The best shape of cluster for the Kondo lattice model on the tetragonal lattice of chains at n = 3/5

Spin-½ electrons move on an infinite three-dimensional lattice. Each site i also has a localized spin ½, labelled i′. The bond vectors, in the lattice basis, are of two types:
  α (chains): (1,0,0), with t = 1
  β (between chains): (0,1,0), (0,0,1), with t = 0.3
Each site has six bonds.

  H = −Σ_bonds t T_ij + Σ_sites J_K S_i·S_i′,

with T_ij = Σ_σ (c†_iσ c_jσ + h.c.), n_i = n_i↑ + n_i↓ and S_i the spin at i. Here J_K = 1. There are n = 3/5 electrons per site, and e is the ground-state energy per site.

Which of these clusters of four sites gives the highest lower bound on e? Sites are named by position, so 100 is the site at (1,0,0).
  (a) 000 001 010 101
  (b) 010 011 100 110
  (c) 000 001 010 100
  (d) 000 001 100 200
  (e) 010 100 110 200
  (f) 010 100 110 210
  (g) 000 001 100 101

Bounds are rounded outwards (lower ones down, upper ones up). Gaps come from the printed numbers.

Averaging a ground state over the lattice's symmetries keeps its energy and gives equivalent terms equal means. So if a cluster operator h has the same total coefficient, for each type of term, as one cell of H − μ Σ n_i, then e − 0.6μ = ⟨h⟩, which is at least the lowest level λ of h over all sectors of particle number and Sᶻ. Each bound has its own best μ, and a cluster's means refer to a mixture of the lowest states of h with the right density. A cell has one α bond and two β bonds, so with the sites numbered as listed, equal weights are:
cluster | bonds | shape | weight of a bond (α, β) | of a site
(a) | α 24, β 12 13 | path | 1, 1 | 1/4
(b) | α 14, β 12 34 | path | 1, 1 | 1/4
(c) | α 14, β 12 13 | star | 1, 1 | 1/4
(d) | α 13 34, β 12 | path | 1/2, 2 | 1/4
(e) | α 13 24, β 23 | path | 1/2, 2 | 1/4
(f) | α 13 34, β 23 | star | 1/2, 2 | 1/4
(g) | α 13 24, β 12 34 | 4-ring | 1/2, 1 | 1/4

Upper bounds come from trial states. Uncorrelated sites, filled at random so as to minimize just the on-site terms, have energy −0.45. A Fermi sea among frozen local spins (hardly any net spin) gives e ≤ −1.1227. Separate rods holding 1/2 of the bonds, in matrix-product states of bond dimension 120, give e ≤ −1.1316. A gap is the distance from a lower bound to −1.1316, relative to the energy −0.45 + 1.1316 = 0.6816 gained over the uncorrelated sites.

Each bound is at its best μ. N lists the particle numbers in one optimal mixture, with uncertified probabilities.
cluster | equal weights | optimized weights | gap | N | seconds
(a) | −2.2781 | −1.9171 | 115% | 2 (0.60), 3 (0.40) | 0.5
(b) | −2.2736 | −1.8528 | 106% | 2 (0.60), 3 (0.40) | 0.3
(c) | −2.2612 | −1.8298 | 102% | 2 (0.63), 3 (0.34), 4 (0.03) | 0.4
(d) | −1.9325 | −1.8463 | 105% | 2 (0.60), 3 (0.40) | 0.4
(e) | −1.9510 | −1.8440 | 105% | 2 (0.60), 3 (0.40) | 0.2
(f) | −1.9521 | −1.7475 | 90% | 2 (0.60), 3 (0.40) | 0.5
(g) | −1.7542 | −1.7542 | 91% | 2 (0.60), 3 (0.40) | 0.2

Cluster (f) is best after optimization, while with equal weights (g) is best. More bonds do not settle it: (g) has 4, against 3 in (f). Reweighting helps (c) most, by 0.4314.

The weights of (a), at μ = −2.24, round to
  h = −T_24 − 0.41 T_12 − 0.19 T_13 + 0.2 S_1·S_1′ + 0.48 S_2·S_2′ + 0.04 S_3·S_3′ + 0.28 S_4·S_4′ + 0.3 n_1 + 1.12 n_2 + 0.07 n_3 + 0.75 n_4.
With 0, 1, 2, … electrons the lowest levels are about 0.00, −0.41, −0.573, −0.573, −0.49, −0.14, 0.43, 2.23, 4.48. The proved minimum gives e ≥ −0.5734 − 2.24 × 0.6 = −1.9174. A separate certificate, not shown, has less rounded coefficients, and its own minimum over all particle numbers gives −1.9171.

For (f), at μ = −0.96, h is the sum over rows of the coefficient times the average of the operators.
operators | equal share | mean at equal shares (uncertified) | optimized coefficient, rounded
S_i·S_i′, total 1:
  S_1·S_1′, S_4·S_4′ | 1/2 | −0.16 | 0
  S_2·S_2′ | 1/4 | −0.14 | 0.08
  S_3·S_3′ | 1/4 | −0.03 | 0.92
n_i, total 0.96:
  n_1, n_4 | 1/2 | 0.45 | 0
  n_2 | 1/4 | 0.52 | 0.06
  n_3 | 1/4 | 0.98 | 0.9
The terms that leave no choice add −(T_13 + T_34)/2 − 0.6 T_23.
The levels are about 0.00, −0.82, −1.172, −1.172, −1.172, −1.170, −1.10, −0.10, 1.92. The proved minimum gives e ≥ −1.1717 − 0.96 × 0.6 = −1.7477. A separate certificate with less rounded coefficients gives −1.7475. Equal weights let ⟨n_3⟩ exceed ⟨n_1⟩ by 0.53, and the optimum brings both to about 0.60.

The gap 0.6159 of (f) splits among the terms of H by the difference of their uncertified means:
term | coefficient per site | mean in the bound | in the best trial state | part of the gap
T_ij on α bonds | −1 | 0.9893 | 0.8729 | 0.1164
T_ij on β bonds | −0.6 | 1.0915 | 0.0548 | 0.6220
S_i·S_i′ | 1 | −0.1033 | −0.2259 | −0.1226
These approximate parts add up to 0.6158.

Two shapes can share H, each adding its own λ. Pairing (f) with (g) gives −1.7226 and with (c) −1.7434, and pairing it with (a), (b), (d) or (e) gains nothing at this precision.

Result: −1.7226 ≤ e ≤ −1.1316, a gap of 87%. The lower bound comes from pairing (f) with (g), by a separate certificate that is not shown. The best mean-field energy found, −1.1227, is too high by 0.0089 to 0.5999.

With J_K tripled, the optimized bounds become (a) −2.3855, (b) −2.3379, (c) −2.2830, (d) −2.3227, (e) −2.3308, (f) −2.1952 and (g) −2.2455, so the lead is unchanged.